Exactly solvable pieces for the SU(3) Heisenberg model on a bond-depleted body-centred cubic lattice, J = (1, 1/3, 1/3)

SU(3) spins, each with three colours, sit on an infinite body-centred cubic lattice with 1/3 of its bonds removed. Its 3D cell has three sites (A, B1, B2), and B1(1,1,0) is B1 shifted by (1,1,0) cells. Each cell's eight bonds form three symmetry classes:
class 1, J₁ = 1: A–B1, A–B1(1,1,0), A–B2, A–B2(−1,−1,0) (making one-dimensional strands)
class 2, J₂ = 1/3: B1–B2(0,0,1), B1–B2(−1,−1,1) (making chains)
class 3, J₃ = 1/3: A–A(1,0,0), A–A(0,1,0) (making sheets)
H = Σ J Pᵢⱼ counts each bond once, and Pᵢⱼ swaps two sites' colours. Bound the ground-state energy per site, e.

Decimal bounds are rounded outwards (lower ones down, upper ones up). Gaps and percentages come from the printed numbers.

Let pₖ be the mean of ⟨P⟩ over class k. The classes have 4/3, 2/3 and 2/3 bonds per site, so e = (4/3)p₁ + (2/9)p₂ + (2/9)p₃. An operator inequality on a small piece, averaged over its symmetry copies, constrains p₁, p₂ and p₃ in any state. Minimizing e under such constraints gives a lower bound. A piece's sites are numbered as listed. The sum C of all swaps within a set equals Σ (column − row) over the boxes of its Young diagram, which has at most three rows, and subsets' diagrams combine by the Littlewood–Richardson rule. Diagrams are given by row lengths, in the order of the C terms.

Single bonds allow −1 ≤ p₁, p₂, p₃ ≤ 1, so e ≥ −16/9, with the optimum p = (−1, −1, −1).

Stars.
(a) On the four-arm star {A, B1, B2, B1(1,1,0), B2(−1,−1,0)}, P₁₂+P₁₃+P₁₄+P₁₅ = C(1…5) − C(2…5) has minimum −2, at [2,2,1] [2,2] (C = −2, 0) and [3,1,1] [3,1] (C = 0, 2), and next −1, at [4,1] [4] (C = 5, 6). Its four bonds of class 1 give 4p₁ ≥ −2, which the last optimum's −4 violates.
(b) The four-arm star {B1, A, B2(0,0,1), A(−1,−1,0), B2(−1,−1,1)} has the levels of (a). Its bonds 1–2, 1–4 (class 1) and 1–3, 1–5 (class 2) give 2p₁ + 2p₂ ≥ −2, which the last optimum's −4 violates.
(c) On the eight-arm star {A, B1, B2, A(1,0,0), A(−1,0,0), A(0,1,0), A(0,−1,0), B1(1,1,0), B2(−1,−1,0)}, P₁₂+P₁₃+P₁₄+P₁₅+P₁₆+P₁₇+P₁₈+P₁₉ = C(1…9) − C(2…9) has minimum −2, at [4,4,1] [4,4] (C = 6, 8), [5,3,1] [5,3] (C = 8, 10), [6,2,1] [6,2] (C = 12, 14) and others, and next −1. Its bonds 1–2, 1–3, 1–8, 1–9 (class 1) and 1–4, 1–5, 1–6, 1–7 (class 3) give 4p₁ + 4p₃ ≥ −2, which the last optimum's −8 violates.
By (a), (b) and (c), e = (2/9)(4p₁) + (1/9)(2p₁ + 2p₂) + (1/18)(4p₁ + 4p₃) ≥ −4/9 − 2/9 − 1/9 = −7/9, now at p = (−1/2, −1/2, 0).

Complete multipartite pieces.
(d) On the square {A, B1(1,0,0), A(1,0,0), A(0,−1,0)} (opposite corners first), P₁₃+P₁₄+P₂₃+P₂₄ = C(1…4) − C(3,4) − C(1,2) has minimum −2, at [2,1,1] [2] [1,1] (C = −2, 1, −1) and [2,2] [2] [2] (C = 0, 1, 1), up to swapping like groups of sites, and next 0, for example at [2,1,1] [1,1] [1,1] (C = −2, −1, −1). Its bonds 2–3, 2–4 (class 1) and 1–3, 1–4 (class 3) give 2p₁ + 2p₃ ≥ −2, which the last optimum's −1 satisfies.
They gain nothing, as p = (−1/2, −1/2, 0) still satisfies all 6 inequalities kept for these pieces. The others aren't listed here.

Trial states give upper bounds.
A group of n sites, antisymmetrized in n colours, has P = −1 inside. Between groups of n and m sites with s colours in common, ⟨P⟩ = s/(nm).
Colour {A, B1} with 1,2, {B2} with 3, {A(0,1,0), B2(−1,0,0)} with 2,3 and {B1(0,1,0)} with 1, and repeat by (1,1,0), (1,−1,0) and (0,0,1). Then p₁ = (2 × (−1) + 4 × 0 + 2 × 1/2)/8 = −1/8, p₂ = 0 and p₃ = 1/4, so e ≤ −1/9 < −0.1111.
Colour {A, B1, B2} with 1,2,3, and repeat in every cell. Then p₁ = (2 × (−1) + 2 × 1/3)/4 = −1/3, p₂ = 1/3 and p₃ = 1/3, so e ≤ −8/27 < −0.2962.
Random colours have e = 16/27, and the second state gains 8/9 on that.

Each row keeps the pieces above it, except in the last column. Gaps run from the exact fractions above to the −8/27 of the second state, relative to that gain.
pieces added | inequalities kept for these pieces (the strongest for each left side) | e ≥ | gap | e ≥ from these and single bonds
single bonds | 6 | −1.7778 | 167% | −1.7778
stars | 11 | −0.7778 | 54% | −0.7778
complete multipartite pieces | 6 | −0.7778 | 54% | −0.8889
The last column also rests on:
  2p₁ + 2p₂ ≥ −2, from equal weights on the square {A, B1(0,0,−1), B2, B2(−1,−1,0)} (opposite corners first)
  4p₁ ≥ −2, from equal weights on the square {A, A(1,1,0), B2, B1(1,1,0)} (opposite corners first)
  for complete multipartite pieces, e = (1/9)(2p₁ + 2p₃) + (1/9)(2p₁ + 2p₂) + (2/9)(4p₁) ≥ −2/9 − 2/9 − 4/9 = −8/9
Of the inequalities kept in all rows together, eleven aren't printed above, as no bound in the table needs them.

So −0.7778 ≤ e ≤ −0.2962. The second state leaves slack 2/3 in (a), 2 in (b) and 2 in (c). Multiplied by 2/9, 1/9 and 1/18, that is 31%, 46% and 23% of the gap of 13/27. With e ≤ −8/27, single bonds and the lettered inequalities force −0.500 ≤ p₁ ≤ 0.034; p₃ ≥ −0.534.

With unweighted pieces alone, the bound depends on the number of colours as follows:
colours | inequalities that decide | e ≥
2 | 4p₁ ≥ −1 (four-arm star); 2p₁ + 2p₂ ≥ −1 (four-arm star); 4p₁ + 4p₃ ≥ −1 (eight-arm star) | −7/18
3 | 4p₁ ≥ −2 (four-arm star); 2p₁ + 2p₂ ≥ −2 (four-arm star); 4p₁ + 4p₃ ≥ −2 (eight-arm star) | −7/9
4 | 4p₁ ≥ −3 (four-arm star); 2p₁ + 2p₂ ≥ −3 (four-arm star); 4p₁ + 4p₃ ≥ −3 (eight-arm star) | −7/6
5 | p₁ ≥ −1 (bond); p₂ ≥ −1 (bond); 4p₁ + 4p₃ ≥ −4 (eight-arm star) | −14/9
6 | p₁ ≥ −1 (bond); p₂ ≥ −1 (bond); 4p₁ + 4p₃ ≥ −5 (eight-arm star) | −29/18
8 | p₁ ≥ −1 (bond); p₂ ≥ −1 (bond); 4p₁ + 4p₃ ≥ −7 (eight-arm star) | −31/18